Ground state of a quantum graph with one independent loop and seven Dirichlet ends

The wires are AB, AC, AD, BE, CF, EG, EK, FI, GH, IJ, JK, KL, LM, BO, CO, FO, GO, IO, JO, LO of length 1. On each, the Hamiltonian is −d²/dx². At an end marked O, ψ = 0. At the vertices A to M, ψ is continuous and its outgoing slopes add up to zero. Bound the lowest level λ₁.

Bounds are rounded outwards (lower ones down, upper ones up), and the tabulated energies are rounded up. Gaps come from the printed bounds.

The total length is 20, and cutting AD, GH or LM would isolate a part from O, so rearrangement onto an interval with one free end gives λ₁ ≥ π²/1600 ≥ 0.00616.

The torsion function w solves −w″ = 1. Its vertex values, named after the vertices, obey Σ(own − neighbour's)/ℓ = Σℓ/2, summed over a vertex's wires, of lengths ℓ:

6A − 2B − 2C − 2D = 3
−2A + 6B − 2E = 3
−2A + 6C − 2F = 3
−2A + 2D = 1
−2B + 6E − 2G − 2K = 3
−2C + 6F − 2I = 3
−2E + 6G − 2H = 3
−2G + 2H = 1
−2F + 6I − 2J = 3
−2I + 6J − 2K = 3
−2E − 2J + 6K − 2L = 3
−2K + 6L − 2M = 3
−2L + 2M = 1

So (A, B, C, D, E, F, G, H, I, J, K, L, M) = (2065, 1637, 1341, 2353, 1982, 1094, 1567, 1855, 1077, 1273, 1878, 1515, 1803)/576.

wire | ℓ | w, with x from the first end | maximum | ∫w | ∫w²
AB | 1 | 2065/576 − 35x/144 − x²/2 | 3.585 at A | 3.297 | 10.92
AC | 1 | 2065/576 − 109x/144 − x²/2 | 3.585 at A | 3.040 | 9.37
AD | 1 | 2065/576 + x − x²/2 | 4.085 at D | 3.918 | 15.38
BE | 1 | 1637/576 + 211x/192 − x²/2 | 3.441 at E | 3.225 | 10.43
CF | 1 | 149/64 + 41x/576 − x²/2 | 2.331 at x = 41/576 | 2.197 | 4.84
EG | 1 | 991/288 − 127x/576 − x²/2 | 3.441 at E | 3.164 | 10.06
EK | 1 | 991/288 + 23x/72 − x²/2 | 3.492 at x = 23/72 | 3.434 | 11.80
FI | 1 | 547/288 + 271x/576 − x²/2 | 2.010 at x = 271/576 | 1.968 | 3.87
GH | 1 | 1567/576 + x − x²/2 | 3.220 at H | 3.054 | 9.35
IJ | 1 | 359/192 + 121x/144 − x²/2 | 2.223 at x = 121/144 | 2.123 | 4.52
JK | 1 | 1273/576 + 893x/576 − x²/2 | 3.260 at K | 2.819 | 8.04
KL | 1 | 313/96 − 25x/192 − x²/2 | 3.260 at K | 3.029 | 9.21
LM | 1 | 505/192 + x − x²/2 | 3.130 at M | 2.964 | 8.80
BO | 1 | 1637/576 − 1349x/576 − x²/2 | 2.842 at B | 1.504 | 2.94
CO | 1 | 149/64 − 117x/64 − x²/2 | 2.328 at C | 1.247 | 2.01
FO | 1 | 547/288 − 403x/288 − x²/2 | 1.899 at F | 1.033 | 1.37
GO | 1 | 1567/576 − 1279x/576 − x²/2 | 2.720 at G | 1.444 | 2.70
IO | 1 | 359/192 − 263x/192 − x²/2 | 1.870 at I | 1.018 | 1.33
JO | 1 | 1273/576 − 985x/576 − x²/2 | 2.210 at J | 1.188 | 1.82
LO | 1 | 505/192 − 409x/192 − x²/2 | 2.630 at L | 1.398 | 2.53

For a positive function, the least value of −w″/w is a lower bound (Barta), so λ₁ ≥ 1/max w ≥ 0.2447. As a trial state, w gives λ₁ ≤ ∫w/∫w² ≈ 47.06/131.3, at most 0.3585.

Grounding one more vertex (ψ = 0 there) gives a lowest level of at most λ₂. The new torsion function peaks at 2.944 for A, 2.790 for B, 3.218 for C, 3.194 for D, 3.169 for E, 3.568 for F, 3.741 for G, 3.924 for H, 3.849 for I, 3.863 for J, 3.630 for K, 3.913 for L and 4.004 for M. With B grounded it has A = 5569/3058, C = 2511/1529, D = 3549/1529, E = 3107/1529, F = 2455/1529, G = 6165/3058, H = 3847/1529, I = 5121/3058, J = 2933/1529, K = 3945/1529, L = 7003/3058, M = 4266/1529 and peaks at M, so Barta gives λ₂ ≥ 0.358.

With more digits, the energy of w is 47.0642/131.287 ≈ 0.35848, and its variance is 20/131.287 − 0.35848² ≈ 0.02383. Temple's inequality needs λ₂ above that energy, so 0.358 is of no use with w. Each further step solves −v″ = w and replaces w by v. The table gives its energy and variance, and Temple's bound both with λ₂ ≥ 0.358 and with λ₂ ≥ 0.553, which an exact count of levels proves.

step | upper | variance | lower, with 0.358 | with 0.553 | smaller gap/upper | time so far
1 | 0.3585 | 0.02383 | no bound | 0.2359 | 34% | <1 ms
2 | 0.34855 | 0.0007876 | 0.2652 | 0.3446 | 1.1% | 3 ms
3 | 0.34743 | 0.0001091 | 0.33710 | 0.34689 | 0.16% | 5 ms
4 | 0.347231 | 2.112×10⁻⁵ | 0.34526 | 0.34712 | 0.032% | 9 ms